The mixture A₅B in a two-dimensional trap, with Coulomb forces

Five bosons A of mass 1 and one particle B of mass 4 move in ℝ², each with p²/2m + ½mx² (ħ = ω = 1). A pair at distance r has V = 0.25/r for AA and V = 0.5/r for AB. E is the ground-state energy.

Bounds, including those on the pairs' levels, are rounded outwards (lower ones down, upper ones up). The gap and its percentage come from the printed numbers.

The total mass is 5 + 4 = 9. Post's identity makes H − 1 a sum of pair terms ½wp² + ½kr² + V, with k = mm′/9 and w = (m + m′)²/(9mm′). Bazley's projection certifies their levels.
pair | number | k | w | √(wk) | first order | level ≥
AA | 10 | 1/9 | 4/9 | 0.2222 | 0.2222 + 0.3133 | 0.4664
AB | 5 | 4/9 | 25/36 | 0.5556 | 0.5556 + 0.7927 | 1.1719
So E ≥ 1 + 10 × 0.4664 + 5 × 1.1719 = 11.5235.

The internal kinetic energy of A₅ can be reshared, since any normalized mix of pᵢ − P/N, pⱼ − P′/N′ and two species' relative momentum is conjugate to r, with P and P′ their total momenta. A share s from N bosons of total mass M gives like pairs w = 4s/M, and n unlike pairs √w = Σ√(s(N − 1)²/Mn) + √((M + M′)²/9MM′n). A gives 0.56 (was 5/9) to AA and 0.44 (was 4/9) to AB (0.32 s to optimize).
pair | w, rounded down | √(wk) | first order | level ≥
AA | 0.56 × 4/5 ≥ 0.44800 | 0.2231 | 0.2231 + 0.3127 | 0.4671
AB | [√(0.44 × 16/25) + √(9/100)]² ≥ 0.68999 | 0.5538 | 0.5538 + 0.7939 | 1.1705
Now E ≥ 1 + 10 × 0.4671 + 5 × 1.1705 = 11.5235.

From above take exp(−½Σar²), with a = 0.066 for AA and 0.26 for AB. A pair has ⟨r²⟩ = R and ⟨1/r⟩ = √(π/R), where R is its resistance in a network of conductances a. Modes within A have stiffness 5 × 0.066 + 1 × 0.26 = 0.59. Energies are rounded up.
pair | R | (1/2)a(1/m + 1/m′) | (1/2)kR | ⟨V⟩ | all such pairs
AA | 2/0.59 ≈ 3.390 | 0.0660 | 0.1884 | 0.2407 | 4.9510
AB | (4/5)/0.59 + 1/1.300 ≈ 2.125 | 0.1625 | 0.4723 | 0.6080 | 6.2140
With the centre of mass, E ≤ 12.1650.

So 11.5235 ≤ E ≤ 12.1650. The gap 0.6415 is 12% of the trial state's Σ|⟨V⟩| = 5.45, and resharing gained nothing. Gaussians of the unrounded widths overshoot the reshared levels by totals of 0.2808 for AA and 0.3607 for AB, leaving under 0.0001 for the trial state's extra kinetic energy and rounding.

Scaling every V gives:
V for AB | A's share to AB | Post | reshared | upper
0.1/r | 0.44 | 7.333 | 7.333 | 7.373
2/r | 0.44 | 21.543 | 21.542 | 25.630